Weighted clusters for the spin-1/2 J–Q model on the J₁–J₂ pyrochlore lattice, J = (1, 0.3), Q = 1

Spins 1/2 sit on the infinite J₁–J₂ pyrochlore lattice. Its 3D cell has four sites (A1 to A4), and A2(0,0,1) is A2 shifted by (0,0,1) cells. Each cell's 36 bonds form two symmetry classes:
class 1, J₁ = 1: A1–A2, A1–A2(0,0,1), A1–A3, A1–A3(1,0,0), A1–A4, A1–A4(0,1,0), A2–A3(1,0,0), A2–A3(0,0,−1), A2–A4(0,1,0), A2–A4(0,0,−1), A3–A4, A3–A4(−1,1,0) (first neighbours, making a connected net)
class 2, J₂ = 0.3: A1–A2(−1,0,0), A1–A2(0,−1,0), A1–A2(1,0,1), A1–A2(0,1,1), A1–A3(0,1,0), A1–A3(0,0,−1), A1–A3(1,−1,0), A1–A3(1,0,1), A1–A4(1,0,0), A1–A4(0,0,−1), A1–A4(−1,1,0), A1–A4(0,1,1), A2–A3, A2–A3(0,1,0), A2–A3(1,0,−1), A2–A3(1,−1,−1), A2–A4, A2–A4(1,0,0), A2–A4(0,1,−1), A2–A4(−1,1,−1), A3–A4(−1,0,0), A3–A4(0,1,0), A3–A4(−1,0,−1), A3–A4(0,1,1) (second neighbours, making a connected net)
H = Σ J Sᵢ·Sⱼ − Q Σ R counts each bond once, with Q = 1 and ħ = 1. Each cell has a term R on the rings A1–A2–A3(1,0,0)–A4(0,1,0), A1–A2–A4(0,1,0)–A3(1,0,0), A1–A2(0,0,1)–A3–A4, A1–A2(0,0,1)–A4–A3, A1–A3–A2(0,0,1)–A4 and A1–A3(1,0,0)–A2–A4(0,1,0). On a ring 1–2–3–4, R = Π₁₂Π₃₄ + Π₁₄Π₂₃, with the singlet projector Πᵢⱼ = 1/4 − Sᵢ·Sⱼ. Bound the ground-state energy per site, e.

Bounds are rounded outwards (lower ones down, upper ones up), and a tiny safety margin can shift even round values. Unless stated otherwise, gaps and percentages come from the printed numbers.

Let c₁, c₂ be the means of ⟨S·S⟩ over each class and r that of ⟨R⟩ over the rings. Then e = 3c₁ + 1.8 c₂ − 1.5 r. One bond has S·S = −3/4, 1/4 at total spin 0, 1, with levels −0.75, 0.25 in class 1; −0.225, 0.075 in class 2. R lies between 0 and 3/2. Term by term, e ≥ −3 × 0.75 − 6 × 0.225 − (3/2) × 1.5 = −5.8500.

Any state bounds e from above. These repeat a unit along the given cell vectors, perhaps with commuting or disjoint gates on top, so that interval arithmetic can evaluate them on the infinite lattice.
optimized unit | repeated by | e ≤
four unentangled spins | (1,0,0) (0,1,0) (0,0,1) | −0.9 + 10⁻⁶
one 16-site cluster | (1,1,1) (1,0,2) (1,−1,−1) | −1.2378
one 16-site cluster joined by four 4-site gates | (1,0,2) (1,0,0) (1,−2,0) | −1.2883

For Anderson's cluster bound, spread one cell's total couplings, 12 for c₁, 7.2 for c₂ and −6 for r, over the matching terms in a cluster, to make an operator W. Averaged over its symmetry copies, ⟨W⟩ = 4e in the ground state, so e ≥ λ/4 for its lowest eigenvalue λ. The weights can be tuned, and other terms added with weights that cancel over equivalent places, since neither changes that average. These are six of 50 clusters tried with tuned weights, each the best trade-off of bound and simplicity in its size range, except V, picked as a weaker contrast:
I, A1 with six of its 18 neighbours: A1, A2, A3, A4, A2(0,0,1), A3(1,0,0), A4(0,1,0)
II, A1 with eight of its 18 neighbours: A1, A2, A3, A4, A2(0,0,1), A3(1,0,0), A4(0,1,0), A3(0,0,−1), A4(0,0,−1)
III, a triangle with eight of its 36 neighbours: A1, A4, A2(−1,0,0), A3, A2(0,0,1), A2, A2(0,−1,0), A1(0,−1,0), A4(0,1,0), A3(1,0,0), A3(1,−1,0)
IV, a square with nine of its 43 neighbours: A1, A2, A1(1,0,0), A2(1,0,1), A3(1,0,0), A4(1,0,0), A4(0,1,0), A3(0,1,0), A3(2,−1,0), A1(0,1,0), A1(1,−1,0), A2(1,−1,0), A2(0,1,1)
V, A1 with six of its 18 neighbours and six further sites: A1, A2, A3, A4, A2(0,0,1), A3(1,0,0), A4(0,1,0), A1(1,0,0), A1(−1,0,0), A1(0,1,0), A1(0,−1,0), A1(0,0,1), A1(0,0,−1)
VI, a class-1 tetrahedron with twelve of its 36 neighbours: A1, A2, A3(1,0,0), A4(0,1,0), A3, A4, A1(1,0,0), A1(0,1,0), A1(0,0,−1), A2(0,0,1), A3(0,1,0), A3(0,0,−1), A4(1,0,0), A4(0,0,−1), A2(1,0,1), A2(0,1,1)

The table has certified lower bounds on e, with the number of free weights in brackets. The gap is from a row's best bound to the best trial state's energy, relative to 1.1008, that state's depth below the infinite-temperature energy −0.1875.
cluster | sites | bonds by class | equal weights | tuned weights | added pair terms | added four-site terms | gap | seconds
I | 7 | 12+6 | −1.8355 | −1.7376 (1) | none free | none free | 41% | <0.1
II | 9 | 15+10 | −1.8517 | −1.6069 (14) | −1.6050 (16) | −1.5380 (107) | 23% | 2
III | 11 | 19+14 | −1.8466 | −1.5725 (17) | −1.5682 (25) | not run | 25% | 1
IV | 13 | 24+18 | −1.7560 | −1.5395 (12) | −1.5269 (16) | not run | 22% | 2
V | 13 | 18+18 | −1.7483 | −1.6420 (3) | −1.5998 (4) | −1.5751 (14) | 26% | 2
VI | 16 | 30+24 | −1.8738 | −1.5212 (3) | none free | not run | 21% | 14
On VI, tuned weights close 60% of the gap from −1.8738 and added pair terms none. The 9 sites of II beat the 13 of V by 0.0371.

Number the sites of IV from 1 to 13. Each row's terms share its weight evenly.
for | terms | equal weight | mean in a ground state of that W | tuned weight
c₁ | 1–2, 3–4 | 1 | −0.644 | −1.06
c₁ | 1–5, 2–5, 3–5, 4–5 | 2 | −0.031 | 3.45
c₁ | 1–7, 2–7, 3–6, 4–6 | 2 | −0.021 | 2.07
c₁ | 5–6, 5–7 | 1 | −0.336 | 4.74
c₁ | 6–9, 7–8 | 1 | −0.538 | 1.77
c₁ | 6–11, 6–12, 7–10, 7–13 | 2 | −0.024 | 2.8
c₁ | 8–10, 8–13, 9–11, 9–12 | 2 | −0.037 | −0.96
c₁ | 10–13, 11–12 | 1 | −0.662 | −0.81
c₂ | 1–4, 2–3 | 0.8 | −0.150 | 0.74
c₂ | 1–6, 2–6, 3–7, 4–7 | 1.6 | 0.004 | 2.73
c₂ | 1–8, 2–8, 3–9, 4–9 | 1.6 | −0.002 | 0.63
c₂ | 1–13, 2–10, 3–12, 4–11 | 1.6 | −0.132 | 0.84
c₂ | 5–10, 5–11, 5–12, 5–13 | 1.6 | −0.001 | 2.26
r | 1–2–5–7, 1–2–7–5, 1–5–2–7, 3–4–5–6, 3–4–6–5, 3–5–4–6 | −3 | 0.606 | −3.95
r | 10–8–13–7, 10–13–7–8, 10–13–8–7, 11–9–12–6, 11–12–6–9, 11–12–9–6 | −3 | 0.825 | −2.05
Equal weights let c₁ be −0.662 on 10–13 but −0.021 on the equivalent 1–7. Tuning gives these two terms the weights −0.41 and 0.52, and both means become −0.172 in a mixture of the tuned W's lowest states. For total Sᶻ = 1/2, 3/2, 5/2, 7/2, 9/2, W's lowest levels are −6.1608, −6.1608, −6.1588, −6.1115, −4.4941, and no other sector goes below the least of them. With these rounded weights, interval Cholesky factorization proves W ≥ −6.1609, so e ≥ −1.5403. The table's −1.5395 comes from a separate certificate, with the weights tuned to seven decimals.

That optimum still tells apart operators that the lattice makes equivalent. Added terms equalize the sets (a) and (b) in turn.
set | added terms | mean just before its turn | weight
(a) | S·S on 1–3, 2–4 | 0.197 | 0.66
(a) | S·S on 1–10, 2–13, 3–11, 4–12 | 0.199 | 1.2
(a) | S·S on 5–8, 5–9 | 0.158 | −0.94
(a) | S·S on 6–7 | 0.149 | −0.92
(b) | S·S on 1–9, 2–9, 3–8, 4–8 | −0.079 | −0.4
(b) | S·S on 6–10, 6–13, 7–11, 7–12 | −0.062 | 0.4
The 15 earlier weights are now −1.03, 3.34, 2.48, 3.99, 1.53, 3.52, −1.2, −0.63, 0.98, 2.05, 0.39, 1.5, 2.28, −3.91, −2.09. With this rounding, W ≥ −6.1092, so e ≥ −1.5273, a gain of 0.013. With unrounded weights, the two steps bring 94% and 6% of the gain. The table's −1.5269 comes from a separate certificate, with the weights tuned to seven decimals.

The best lower bound is the table's entry for VI with tuned weights, whose certificate isn't printed. So −1.5212 ≤ e ≤ −1.2883, which is 0.3883 to 0.6212 below the unentangled state's −0.9.
uncertified mean | optimum of cluster VI | best trial state | difference × coefficient in e
c₁ | −0.1777 | −0.1490 | 0.0861
c₂ | −0.0185 | −0.0440 | −0.0459
r | 0.6365 | 0.5081 | 0.1926
The last column adds up to 0.2328, which differs from cluster VI's gap of 0.2329 owing to rounding.

Retuning cluster IV, without added terms, at other values of Q gives these bounds, beside its uncertified means:
Q | e ≥ | c₁ | c₂ | r
0.25 | −0.8750 | −0.16 | −0.11 | 0.55
0.5 | −1.0884 | −0.17 | −0.09 | 0.58
0.75 | −1.3111 | −0.17 | −0.07 | 0.60
1.25 | −1.7717 | −0.17 | −0.05 | 0.62
1.5 | −2.0066 | −0.17 | −0.04 | 0.63
2 | −2.4819 | −0.18 | −0.02 | 0.64
Used as a trial state at another Q, the original ground state has energy e + (−1.5 r)(Q − 1), which can't be below that row's bound. Since e ≤ −1.2883, Q = 2 gives r ≤ (−2.4819 + 1.2883)/(−1.5) ≤ 0.796 and Q = 0.25 gives r ≥ (−0.8750 + 1.2883)/1.125 ≥ 0.367.